Hydrogen at the focus of a hard spheroid

Let r₁ and r₂ be the distances from z = −1 and z = 1 on the axis. An electron is kept to r₁ + r₂ < 10, with ψ = 0 on the boundary and H = −½∇² − 1/r₂, in atomic units. Enclose E, the lowest level with L_z = 2, in the 3D continuum.

Bounds are rounded outwards (lower ones down, upper ones up), as are the least and greatest ratios before they are added. Gaps come from the printed numbers.

Removing the wall gives E ≥ −1/18. The ball of radius 4 about the nucleus fits inside, so a local-energy bound in it gives E ≤ 0.6214. The ball of radius 6 contains the cavity, so a local-energy bound in it gives E ≥ 0.18034.

With ξ, η = (r₁ ± r₂)/2 and ψ = (x + iy)² f(ξ)g(η), 2r₁r₂(H − ε)ψ/ψ = α(ξ) + β(η), where
  αf = (1 − ξ²)f″ − 6ξf′ − (2εξ² + 2ξ)f,
  βg = (η² − 1)g″ + 6ηg′ + (2εη² − 2η)g.
For positive f and g that vanish at the wall, min α + min β ≥ 0 proves E ≥ ε, and max α + max β ≤ 0 proves E ≤ ε, since (H − ε)ψ/ψ then has one sign (Barta). Put ξ = 1 + 4t in f and η = 1 − 2t in g, with derivatives in t from now on. When a quotient's numerator and denominator are expanded in t^j(1 − t)^(n − j), it is a weighted mean of the ratios of their coefficients.

At ε = 0.34:
  αf = −(½t + t²)f″ − (1.5 + 6t)f′ − (2.68 + 13.44t + 10.88t²)f, and a finite α needs f″(1) = −5f′(1),
  f = (1 − t)(20 − 19t − 2t² + 7t³ − 2t⁴) = 20 − 39t + 17t² + 9t³ − 9t⁴ + 2t⁵,
  α = (4.9 + 6.62t − 37.88t² + 25.84t³ + 33.04t⁴ − 49.28t⁵ + 21.76t⁶)/(20 − 19t − 2t² + 7t³ − 2t⁴),
  with ratios 4.9/20 ≈ 0.245, 36.02/101 ≈ 0.357, 68.72/203 ≈ 0.339, 38.52/209 ≈ 0.184, 22.98/117 ≈ 0.196, 5.3/34 ≈ 0.156, 5/4 ≈ 1.250.
  βg = −(t − t²)g″ − (3 − 6t)g′ − (1.32 − 1.28t − 2.72t²)g,
  g = 15 − 6t − 2t² + t³,
  β = (−1.8 + 7.12t − 7.24t² + 3.8t³ − 4.16t⁴ + 2.72t⁵)/(15 − 6t − 2t² + t³),
  with ratios −1.8/15 ≈ −0.120, −1.88/69 ≈ −0.027, 3.24/124 ≈ 0.026, 6.8/109 ≈ 0.062, 1.2/47 ≈ 0.026, 0.44/8 ≈ 0.055.
Since 0.15 − 0.12 > 0, E ≥ 0.34.

At ε = 0.37:
  αf = −(½t + t²)f″ − (1.5 + 6t)f′ − (2.74 + 13.92t + 11.84t²)f,
  f = (1 − t)(36 − 25t − 19t² + 21t³ − 5t⁴) = 36 − 61t + 6t² + 40t³ − 26t⁴ + 5t⁵,
  α = (−7.14 + 0.88t + 23.32t² − 95.56t³ + 196.34t⁴ − 179.04t⁵ + 59.2t⁶)/(36 − 25t − 19t² + 21t³ − 5t⁴),
  with ratios −7.14/36 ≈ −0.198, −41.96/191 ≈ −0.220, −79.38/396 ≈ −0.200, −136.28/415 ≈ −0.328, −48.72/234 ≈ −0.208, −18.2/68 ≈ −0.268, −2/8 ≈ −0.250.
  βg = −(t − t²)g″ − (3 − 6t)g′ − (1.26 − 1.04t − 2.96t²)g,
  g = 8 − 3t − 2t² + t³,
  β = (−1.08 + 10.1t − 19.92t² + 11.78t³ − 4.88t⁴ + 2.96t⁵)/(8 − 3t − 2t² + t³),
  with ratios −1.08/8 ≈ −0.135, 4.7/37 ≈ 0.127, 9.68/66 ≈ 0.147, 1.82/57 ≈ 0.032, −6.08/24 ≈ −0.253, −1.04/4 ≈ −0.260.
Since −0.19 + 0.15 < 0, E ≤ 0.37.

Polynomials fitted to flatten α and β do better, and are checked exactly. Numerical solutions guide the fits and each ε. The ranges are taken at ε ≈ E, and gaps are relative to the rise 0.413 above the free level. Degree 3 gave no enclosure.
degree | range of α | range of β | lower | upper | relative gap | seconds
2 | 17 | 0.14 | 0.2 | 1.4 | 2.9 | 0.2
4 | 0.50 | 8.2e-4 | 0.343 | 0.382 | 0.094 | 0.2
6 | 0.0086 | 2.3e-6 | 0.35665 | 0.35722 | 0.0014 | 0.2
8 | 8.0e-5 | 3.8e-9 | 0.3569454 | 0.3569502 | 1.2e-5 | 0.1
11 | 1.8e-8 | 3.1e-13 | 0.3569477956 | 0.3569477968 | 2.9e-9 | 0.2
α and β approach the separation constants −0.01021 and 0.01021 (uncertified).

Scaling the wall and both foci together:
focus's z | lower | upper
0.7 | 0.936397 | 0.936398
0.9 | 0.482932 | 0.482933
1 | 0.356947 | 0.356948
1.4 | 0.110805 | 0.110806